⁹⁷Cd in the p3/2–f5/2–p1/2–g9/2 shell model with a Gaussian force, spin 1/2

⁹⁷Cd is modelled as 20 protons and 21 neutrons outside an inert ⁵⁶Ni core, in the finite basis of the orbits 1p3/2, 0f5/2, 1p1/2 and 0g9/2 at ε = 0, 0.8, 1.1 and 3.5 MeV. They interact only through the force v exp(−r₁₂²/(0.8 b)²), for oscillator orbitals of length b, with v = −40, −40, 0 and 0 MeV in triplet-even, singlet-even, triplet-odd and singlet-odd states. Bound E, the lowest of the 35 levels with spin I = 1/2 and either parity.

After allowing for any numerical error, bounds are rounded outwards (lower ones down, upper ones up). Gaps come from the printed numbers.

Some diagonal elements of the interaction V, in MeV:
p1/2–p1/2, J = 0, 1: −0.78, −1.11
p1/2–g9/2, J = 4, 5: −0.86, −0.57 (T = 0) and −0.02, −0.44 (T = 1)
g9/2–g9/2, J = 0…9: −1.63, −0.94, −0.63, −0.58, −0.32, −0.46, −0.20, −0.55, −0.15, −1.35
Between J = 0 pairs in p3/2, f5/2, p1/2, g9/2, V ≈ [−1.57, −0.59, −1.11, −0.74; −0.59, −1.43, −0.42, −1.39; −1.11, −0.42, −0.78, −0.52; −0.74, −1.39, −0.52, −1.63].

Average over all determinants of protons (p3/2)⁴ (f5/2)⁶ (p1/2)² (g9/2)⁸, neutrons (p3/2)⁴ (f5/2)⁶ (p1/2)² (g9/2)⁹. Pair counts times means of the unrounded V, isospin 0 then 1, are 10·(−1.25968) + 18·(−0.64526) for p3/2–p3/2, 24·(−0.83288) + 72·(−0.28845) for p3/2–f5/2, 8·(−1.48252) + 24·(−0.57602) for p3/2–p1/2, 34·(−0.72186) + 102·(−0.23151) for p3/2–g9/2, 21·(−1.06328) + 45·(−0.37495) for f5/2–f5/2, 12·(−0.85723) + 36·(−0.26410) for f5/2–p1/2, 51·(−0.91054) + 153·(−0.36676) for f5/2–g9/2, 3·(−1.11112) + 3·(−0.78372) for p1/2–p1/2, 17·(−0.70136) + 51·(−0.25201) for p1/2–g9/2 and 39.6·(−0.83333) + 96.4·(−0.28508) for g9/2–g9/2. With Σε = 73.5, this centroid, taken without regard to spin, is −317.80.

H is the sum over 820 pairs of V + (ε₁ + ε₂)/40, whose lowest eigenvalues, with their (J, T), are at least −3.753 (0⁺, 1), −2.936 (1⁺, 0), −2.206 (1⁺, 0), −1.898 (2⁻, 0), −1.838 (2⁺, 1), −1.760 (3⁺, 0) and −1.625 (2⁺, 0). So E ≥ 820·(−3.753) ≥ −3077.46. By Sasaki's bound one pair state holds at most (41 − 1)/2 = 20 pairs, so filling the multiplets gives E ≥ 60·(−3.753) + 60·(−2.936) + 60·(−2.206) + 100·(−1.898) + 300·(−1.838) + 140·(−1.760) + 100·(−1.625) ≥ −1683.80.

Minimizing ⟨H⟩ over two-body density matrices that obey necessary conditions gives a lower bound. Coupled to good angular momentum, the matrix has 133 entries, with ⟨I²⟩ = 3/4 and ⟨T²⟩ ≥ 3/4. D, Q and G require ⟨O†O⟩ ≥ 0 for O = aa, a†a† and a†a, and T1 and T2 require ⟨O†O + OO†⟩ ≥ 0 for a†a†a† and a†a†a, in blocks labelled by the rank, parity and isospin of O. Where a row's optimum clearly violates a block not yet imposed, one is named.
conditions | blocks, largest size | E ≥ | gap | violated eigenvalue | time
D | 26, 6 | −2440.97 | 55442% | G(1⁺, 0): −68 | 50 ms
DQ | 52, 6 | −322.14 | 120% | G(9⁺, 0): −0.061 | 0.1 s
DG | 58, 9 | −324.71 | 187% | Q(1⁺, 0): −0.10 | 0.2 s
DQG | 84, 9 | −320.93 | 89% | T2(5/2⁺, 1/2): −0.0071 | 0.2 s
+T1 | 130, 34 | −320.93 | 89% | T2(5/2⁺, 1/2): −0.0071 | 1 s
+T2 | 181, 102 | −320.81 | 86% | – | 15 s
From above, diagonalization in the better parity sector (244 states, 0.9 s) gives −317.53. So −320.81 ≤ E ≤ −317.53 MeV, with the lower bound from the +T2 row, whose own certificate isn't printed. Gaps to that upper bound are shares of 3.83 MeV, the depth of V's lowest eigenvalue.

In the trial state, the DQG certificate's squares make up its gap of 3.40 MeV (G 87%, Q 13%). Of its 32 G blocks, these matter most. Listed, from unrounded values, are the lowest eigenvalue at the DQ optimum, the MeV lost if the block is dropped, its squares' value in the trial state, and the main transitions in its leading square.
block | eigenvalue | loss | value | transitions
(7⁺, 0) | −0.06 | 0.066 | 0.57 | 100% g9/2→g9/2
(3⁺, 0) | −0.04 | 0.052 | 1.85 | 47% g9/2→g9/2, 39% f5/2→f5/2
(5⁺, 0) | −0.06 | 0.038 | 0.14 | 81% g9/2→g9/2, 19% f5/2→f5/2
(7⁻, 0) | −0.02 | 0.029 | 0.14 | 96% g9/2→f5/2, 4% f5/2→g9/2
(3⁻, 0) | −0.02 | 0.026 | 0.09 | 77% g9/2→p3/2, 20% g9/2→f5/2
(1⁺, 0) | −0.01 | 0.022 | 0.02 | 48% f5/2→f5/2, 31% g9/2→g9/2, 7% p1/2→p3/2
(5⁻, 0) | −0.02 | 0.021 | 0.08 | 55% g9/2→p1/2, 24% g9/2→p3/2, 18% g9/2→f5/2

The orbits' occupations (uncertified), and the number of pairs in the fullest J = 0 isotriplet:
optimum | p3/2 | f5/2 | p1/2 | g9/2 | pairs
DQ | 7.95 | 11.88 | 3.97 | 17.21 | 4.48
DQG | 7.98 | 11.94 | 3.99 | 17.10 | 3.76
+T1 | 7.98 | 11.94 | 3.99 | 17.10 | 3.76
+T2 | 7.98 | 11.94 | 3.99 | 17.09 | 3.69
diagonalization | 8.00 | 12.00 | 4.00 | 17.01 | 3.00

With ⟨H⟩ ≤ −317.53 added, the last rung proves that the lowest state has, on average, 7.29 to 8.00 nucleons in p3/2, 11.05 to 12.00 in f5/2, 3.27 to 4.00 in p1/2 and 16.99 to 18.11 in g9/2.